Proving the ground-state spin of a seven-site cluster with 14 bonds as the repulsion varies

The seven sites have one orbital each, and the 14 bonds are 1–2–…–7, 1–3, 1–4, 1–5, 1–6, 1–7, 2–7, 3–6 and 4–7. The Hamiltonian is H = −t Σ hᵢⱼ + U Σ nᵢ↑nᵢ↓, where hᵢⱼ = Σσ (c†ᵢσ cⱼσ + h.c.) hops along a bond. Here t = 1, so energies are in units of t.

E(S) is the finite model's lowest energy with seven electrons and total spin S. Which spin is lowest at each point of 1.5 ≤ U ≤ 6?

Lower bounds are rounded down, intervals where the spin is proved are rounded inwards, and those that contain a crossing outwards. Percentages come from the printed intervals.

The one-electron levels are −4.156, −0.732, 0 (twice), 0.631, 1.525 and 2.732, so seven free electrons leave an open shell, with three in the two orbitals at 0. Values on a grid prove nothing in between, but each E is a minimum of functions linear in U, and so is concave. It therefore lies above the chord through any two lower bounds, between their points, and below the straight line ⟨H(U)⟩ of any one trial state, whose slope is that state's number of doubly occupied sites. The lower bounds below come from verified Cholesky factorizations (the numbers of multiplets are 784 for S = 1/2 and 392 for S = 3/2; 1.6 s in all), and the lines from the lowest state at each point, rounded upwards.

U | E(1/2) ≥ | line above E(1/2) | E(3/2) ≥ | line above E(3/2) | other spins ≥
1.5 | −7.3805 | −9.5198 + 1.4263U | −7.1602 | −8.9736 + 1.2091U | −5.6243
2.5 | −6.0717 | −9.0455 + 1.1896U | −6.0340 | −8.6386 + 1.0419U | −4.8400
2.8 | −5.7258 | −8.8517 + 1.1165U | −5.7292 | −8.5021 + 0.9904U | −4.6164
3 | −5.5074 | −8.7093 + 1.0674U | −5.5346 | −8.402 + 0.9559U | −4.4709
3.3 | −5.2525 | −7.9041 + 0.8036U | −5.2556 | −8.2385 + 0.904U | −4.2580
3.5 | −5.0962 | −7.7564 + 0.7601U | −5.0783 | −8.1209 + 0.8694U | −4.1199
4 | −4.7411 | −7.3942 + 0.6633U | −4.6652 | −7.7982 + 0.7833U | −3.7890
6 | −3.6901 | −6.1964 + 0.4178U | −3.4197 | −6.291 + 0.4786U | −2.6950

The lines above E(1/2) from U = 4 and 6 meet at U ≈ 4.87902, at a height of −4.1579. The nearest rival chord, under E(3/2), is at −4.1178 there and clears both ends too, so S = 1/2 on that whole interval. Between U = 4 and 6, the chord under E(3/2) minus the line −7.3942 + 0.6633U above E(1/2) goes from 0.0758 to −0.0053, which gives S = 1/2 from 4 up to 5.869. Between U = 3.3 and 3.5, the chord under E(1/2) minus the line −8.2385 + 0.904U above E(3/2) goes from 0.0028 to −0.0217, which gives S = 3/2 from 3.3 up to 3.322. The points were chosen one at a time, each near the middle of a long stretch that was still open. Using every interval's chords and the lines from its two ends, they decide this much:

point added | proved | share of the range left open
1.5 and 6 | S = 1/2 on (1.5, 1.86) and (5.35, 6) | 78%
4 | S = 1/2 on (1.5, 2.01) and (3.78, 6) | 39%
3 | S = 1/2 on (1.5, 2.14) and (3.64, 6); S = 3/2 on (2.91, 3.14) | 28%
2.5 | S = 1/2 on (1.5, 2.69) and (3.64, 6); S = 3/2 on (2.85, 3.14) | 15%
3.5 | S = 1/2 on (1.5, 2.69) and (3.39, 6); S = 3/2 on (2.85, 3.2) | 7.8%
3.3 | S = 1/2 on (1.5, 2.69) and (3.35, 6); S = 3/2 on (2.85, 3.32) | 4.2%
2.8 | S = 1/2 on (1.5, 2.763) and (3.341, 6); S = 3/2 on (2.781, 3.322) | 0.82%

The doublet and the quartet cross somewhere in 2.763 ≤ U ≤ 2.781. At U = 2.8 their lines' slopes are 1.1165 and 0.9904, so raising U favours the quartet. The quartet and the doublet cross somewhere in 3.322 ≤ U ≤ 3.341. At U = 3.3 their lines' slopes are 0.904 and 0.8036, so raising U favours the doublet.